Sums of squares for a spin-½ chain with XIZ, ZIX, XZX and X terms

Each site n ∈ ℤ has a spin ½, with Pauli matrices Xₙ, Yₙ, Zₙ, and

H = Σₙ [−XₙZₙ₊₂ − ZₙXₙ₊₂ + XₙZₙ₊₁Xₙ₊₂ + 0.5 Xₙ].

Bound the ground-state energy per site, e, by writing H as a constant plus squares.

Bounds are rounded outwards (lower ones down, upper ones up), but values after ≈ are rounded to the nearest. Gaps come from the printed numbers.

Term by term, e ≥ −3.5. Anticommuting terms do better, with a term shared among its translates where that helps: (−X₁Z₃ + 0.5X₃)² = 1.25 and (−0.5Z₁X₃ + X₁Z₂X₃ − 0.5Z₃X₅)² = 1.5, so e ≥ −√1.25 − √1.5 ≥ −2.343.

A square A†A has a nonnegative mean, and a Pauli string's lies in [−1, 1]. Write ≃ for equality once summed over translates.
A = 2 − X₁Z₃ − X₃Z₅ + X₃Z₄X₅ has A†A = 7 − 4X₁Z₃ − 4X₃Z₅ + 4X₃Z₄X₅ ≃ 7 − 8X₁Z₃ + 4X₁Z₂X₃.
B = 2 − Z₁X₃ − Z₃X₅ + X₁Z₂X₃ has B†B = 7 − 4Z₁X₃ − 4Z₃X₅ + 4X₁Z₂X₃ ≃ 7 − 8Z₁X₃ + 4X₁Z₂X₃.
The summand of H is then ≃ 0.125 A†A + 0.125 B†B − 1.75 + 0.5 X₁, so e ≥ −1.75 − 0.5 = −2.25.

A better choice:
C = 5 + 4X₂ + 3X₁Z₂X₃ has C†C = 50 + 40X₂ + 30X₁Z₂X₃ ≃ 50 + 40X₁ + 30X₁Z₂X₃.
D = 5 + 4X₃ − 2X₁Z₃ − Z₃X₅ has D†D = 46 + 40X₃ − 20X₁Z₃ − 10Z₃X₅ + 4X₁X₅ ≃ 46 + 40X₁ − 20X₁Z₃ − 10Z₁X₃ + 4X₁X₅.
E = 2 − Z₁X₃ − Z₃X₅ + X₁Z₂X₃ has E†E = 7 − 4Z₁X₃ − 4Z₃X₅ + 4X₁Z₂X₃ ≃ 7 − 8Z₁X₃ + 4X₁Z₂X₃.
F = 2 − X₁Z₃ − X₃Z₅ + X₃Z₄X₅ has F†F = 7 − 4X₁Z₃ − 4X₃Z₅ + 4X₃Z₄X₅ ≃ 7 − 8X₁Z₃ + 4X₁Z₂X₃.
The summand of H is then ≃ (1/240) C†C + (1/120) D†D + (11/96) E†E + (5/48) F†F − 1019/480 − (1/30) X₁X₅, so e ≥ −1019/480 − 1/30 = −69/32 ≈ −2.1563.

A better choice:
G = 12 + 4X₃ + 2Z₃ − 5Z₁X₃ − 5Z₃X₅ + 5X₁Z₂X₃ has G†G = 239 − 40Z₁ + 96X₃ + 48Z₃ − 20X₅ + 40X₁Z₂ − 120Z₁X₃ − 120Z₃X₅ + 120X₁Z₂X₃ ≃ 239 + 76X₁ + 8Z₁ + 40X₁Z₂ − 240Z₁X₃ + 120X₁Z₂X₃.
J = 1 + 3Z₃ + 3iY₂Z₃ − 6iZ₂Y₃ − 2X₁Z₃ − 3X₁Z₂X₃ has J†J = 68 − 12X₁ + 6Z₃ − 36X₂X₃ − 36Z₂X₃ − 40X₁Z₃ + 18X₁Z₂X₃ ≃ 68 − 12X₁ + 6Z₁ − 36X₁X₂ − 36Z₁X₂ − 40X₁Z₃ + 18X₁Z₂X₃.
K = 7 + X₃ − X₂Z₃ − 3X₁Z₃ − 3X₃Z₅ + 3X₃Z₄X₅ has K†K = 78 + 14X₃ − 6Z₅ + 6X₁X₂ − 14X₂Z₃ + 6Z₄X₅ − 42X₁Z₃ − 42X₃Z₅ + 42X₃Z₄X₅ ≃ 78 + 14X₁ − 6Z₁ + 6X₁X₂ − 14X₁Z₂ + 6Z₁X₂ − 84X₁Z₃ + 42X₁Z₂X₃.
The summand of H is then ≃ 0.00417 G†G + 0.0018 J†J + 0.011 K†K − 1.97703 + 0.05068 X₁ + 0.02184 Z₁ − 0.0012 X₁X₂ − 0.0128 X₁Z₂ − 0.0012 Z₁X₂ − 0.004 X₁Z₃ + 0.0008 Z₁X₃ + 0.0052 X₁Z₂X₃, so e ≥ −2.07475, after subtracting the sizes of the leftover strings.

Matrix-product states of bond dimension χ give e ≤ −1.825 (χ = 2), −1.8654 (χ = 4), −1.8658 (χ = 8) and −1.86589 (χ = 16 to 32). From its unrounded means, the best has ⟨G†G⟩ = 18.5, ⟨J†J⟩ = 7.7 and ⟨K†K⟩ = 7.5. With their weights these contribute 0.077 + 0.014 + 0.083 = 0.174 to its excess of about 0.209 over −2.07475, and the leftover strings the rest. The best product state found has −1.74696, which puts the correlation energy at about 0.11893. Gaps to −1.86589 below are fractions of that.

A semidefinite program finds the best squares built from all strings, of limited length, in a window of sites, with leftover terms of H bounded by their size:

most factors | most sites spanned | window | strings | e ≥ | gap | time
1 | 1 | 4 | 13 | −3.062 | 10× | 0.02 s
1 | 1 | 12 | 37 | −3.047 | 993% | 0.03 s
2 | 2 | 4 | 40 | −2.162 | 249% | 0.04 s
2 | 2 | 10 | 112 | −2.116 | 210% | 0.4 s
2 | 3 | 6 | 100 | −1.884 | 15% | 0.3 s
3 | 3 | 4 | 112 | −2.154 | 242% | 0.2 s
3 | 3 | 6 | 208 | −1.8750 | 7.7% | 3 s
2 | 3 | 10 | 184 | −1.8751 | 7.7% | 4 s

So −1.8750 ≤ e ≤ −1.86589. The lower bound comes from the row (3, 3, 6), by a separate certificate that is not printed. The row (2, 3, 6) falls from −1.884 to −1.900 when the squares may not use Xₙ anywhere, −1.899 without Zₙ, −1.890 without Yₙ, −1.889 without XₙXₙ₊₂, −1.888 without XₙYₙ₊₂, −1.888 without YₙXₙ₊₂, −1.887 without XₙZₙ₊₂ and −1.886 without the identity. Other strings, which it uses no more than these, were not tested.

uncertified mean | best row's optimum | trial state
XₙZₙ₊₂ | 0.549 | 0.531
ZₙXₙ₊₂ | 0.549 | 0.531
XₙZₙ₊₁Xₙ₊₂ | −0.409 | −0.427
Xₙ | −0.738 | −0.753
Zₙ | −0.563 | −0.578
XₙXₙ₊₁ | 0.509 | 0.526
XₙZₙ₊₁ | 0.483 | 0.501
ZₙXₙ₊₁ | 0.483 | 0.501